The saturation field of the spin-½ Heisenberg diamond chain

Each cell n ∈ ℤ has spins aₙ, bₙ and cₙ of length ½ (ħ = 1), and

H = H₀ − h Sᶻ_total, with H₀ = Σₙ [aₙ·bₙ + aₙ·cₙ + bₙ·aₙ₊₁ + cₙ·aₙ₊₁ + 1.5 bₙ·cₙ].

Bracket h_sat, the least h at which the polarized state is a ground state.

Upper bounds are rounded up, after adding a tiny safety margin.

The polarized state has ⟨H₀⟩ = 4 × 1/4 + 1.5 × 1/4 = 1.375 per cell. A magnon (one spin lowered by a step) of momentum k costs an eigenvalue of h + T, where the Hermitian matrix T has

T_aa = −2, T_bb = −1.75, T_cc = −1.75, T_ab = 0.5 (1 + e^(−ik)), T_ac = 0.5 (1 + e^(−ik)), T_bc = 0.75.

With u = cos k, det(h + T) = (h − 2.5)(h² − 3h − u + 1). This is h(h − 3)(h − 2.5) at k = 0 and (h − 1)(h − 2)(h − 2.5) at k = π. Over all k, the largest root in h occurs at k = 0. Below it a magnon lowers the energy, so h_sat ≥ h₁ = 3, where det(h + T) = −0.5(u − 1).

For each spin let ν = ½ − Sᶻ and β = S⁺. Then, summing the quadratic form over sites, H = const + β†(h + T)β + V, with

V = Σₙ [ν(aₙ)ν(bₙ) + ν(aₙ)ν(cₙ) + ν(bₙ)ν(aₙ₊₁) + ν(cₙ)ν(aₙ₊₁) + 1.5 ν(bₙ)ν(cₙ)].

At h = 3, with |A|² = A†A, β†(h + T)β = Σₙ [(1/20) |2a⁺ₙ + 5b⁺ₙ + 3c⁺ₙ + 2a⁺ₙ₊₁|² + (1/20) |a⁺ₙ + 4c⁺ₙ + a⁺ₙ₊₁|² + (1/4) |a⁺ₙ − a⁺ₙ₊₁|²]. Every part is nonnegative at h₁, so h_sat = h₁ exactly.

For comparison, H is the sum of the translates of

K = a₁·b₁ + a₁·c₁ + b₁·a₂ + c₁·a₂ + (3/2) b₁·c₁ − h[(1/2) (aᶻ₁ + aᶻ₂) + bᶻ₁ + cᶻ₁],

whose polarized state lies below all its states with 1, 2, 3 and 4 magnons beyond h ≈ 3.00000, 2.434, 1.250 and 0.000, so h_sat ≤ 3.00001.

With coupling g on bₙ·cₙ, the cluster a₁…c₂ confirms each h₁ as h_sat to 0.00001:

g | h₁ | reached at
−1.5 | 3 | k = 0
0.375 | 3 | k = 0
0.75 | 3 | k = 0
2.25 | 3.25 | every k
3 | 4 | every k
4.5 | 5.5 | every k